Extinction rate of a population with double branching and triplet annihilation

Each site of an infinite chain is empty (0) or holds a particle (1). Strings of adjacent sites change as follows:
1 → 0 at rate 1
010 → 111 at rate 0.5
111 → 000 at rate 0.25
Bound the gap α above the empty state: the supremum of the rates at which the mean particle number decays exponentially from every finite start.

Bounds are rounded outwards (lower ones down, upper ones up). The percentage width comes from the printed bounds.

Let [w] count the occurrences of a pattern w, with * for any site, and let a prime denote the expected rate of change. Empty sites can be eliminated, as in [10] = [1] − [11]. Then
[1]′ = −2[11] + 0.25[111]
[11]′ = [1] − 4[11] + [1*1] − 0.5[111] − 0.5[1*11] − 0.5[11*1] + 0.5[1111]
[111]′ = 0.5[1] − [11] + [1*1] − 3.75[111] − 0.5[1111] − [11*11] + 0.5[11111]

Lower bounds. These equations need not close. It is enough to find a combination F, at least a multiple of the particle number, with F′ ≤ −γF in every finite configuration; then α ≥ γ.
- F = [1] has F′ = −2[11] + 0.25[111]. On the configurations 1, 11, 101, 111, 1001, 1011, 1101, 1111, −F′/F is 0, 1.00, 0, 1.25, 0, 0.67, 0.67, 1.38. In general −F′ = 1.75[11] + 0.25[011] ≥ 0, which does not show decay.
- F = 2[1] − [11] = [1] + [01] has F′ = −[1] − [1*1] + [111] + 0.5[1*11] + 0.5[11*1] − 0.5[1111]. On the configurations 1, 11, 101, 111, 1001, 1011, 1101, 1111, −F′/F is 0.50, 0.67, 0.75, 0.75, 0.50, 0.70, 0.70, 0.70. In general −F′ − 0.5F = 0.5[101] + 0.5[0011] + 0.5[0101] + 0.5[0111] ≥ 0, so α ≥ 0.5.
- F = 10[1] − 6[11] + [111] = 5[1] + 4[01] + [010] has F′ = −5.5[1] + 3[11] − 5[1*1] + 1.75[111] + 3[1*11] + 3[11*1] − 3.5[1111] − [11*11] + 0.5[11111]. On the configurations 1, 11, 101, 111, 1001, 1011, 1101, 1111, −F′/F is 0.55, 0.57, 0.80, 0.72, 0.55, 0.65, 0.65, 0.71. In general −F′ − 0.55F = 0.3[11] + 0.7[111] + 2[0101] + 1.5[0111] + 2[1010] + [01010] + 0.5[01110] ≥ 0, so α ≥ 0.55.

Upper bounds. Ending the process once its particles span more than 3 sites only speeds the decay. The shapes 1, 11, 101, 111 then have the generator G = [[−1.5,0,0,0.5], [2,−2,0,0], [2,0,−3,0], [0,2,1,−3.25]]. The vector f = (23, 36, 20, 36) has −Gf = (16.5, 26, 14, 25) ≤ 0.723f, so α ≤ 0.723. Widths 2, 4, 6, 9, 12 with f optimized give 1.50, 0.637, 0.6188, 0.616973, 0.616931 (the last in 4 s).

An F with F′ ≥ −γF likewise gives α ≤ γ. Linear programs over the patterns up to each length, verified in integers, give:
length | α ≥ | α ≤ | seconds
1 | none | 1.75 | 0.2
2 | 0.500 | 0.853 | 0.2
3 | 0.566 | 0.716 | 0.2
4 | 0.6121 | 0.647 | 0.2
5 | 0.61635 | 0.6259 | 0.4
6 | 0.616870 | 0.6195 | 0.8
8 | 0.616920 | 0.61713 | 17

So 0.616920 ≤ α ≤ 0.616931, a width of 0.0018% of the upper bound. Of the lengths tried, 2 is the first to prove exponential extinction.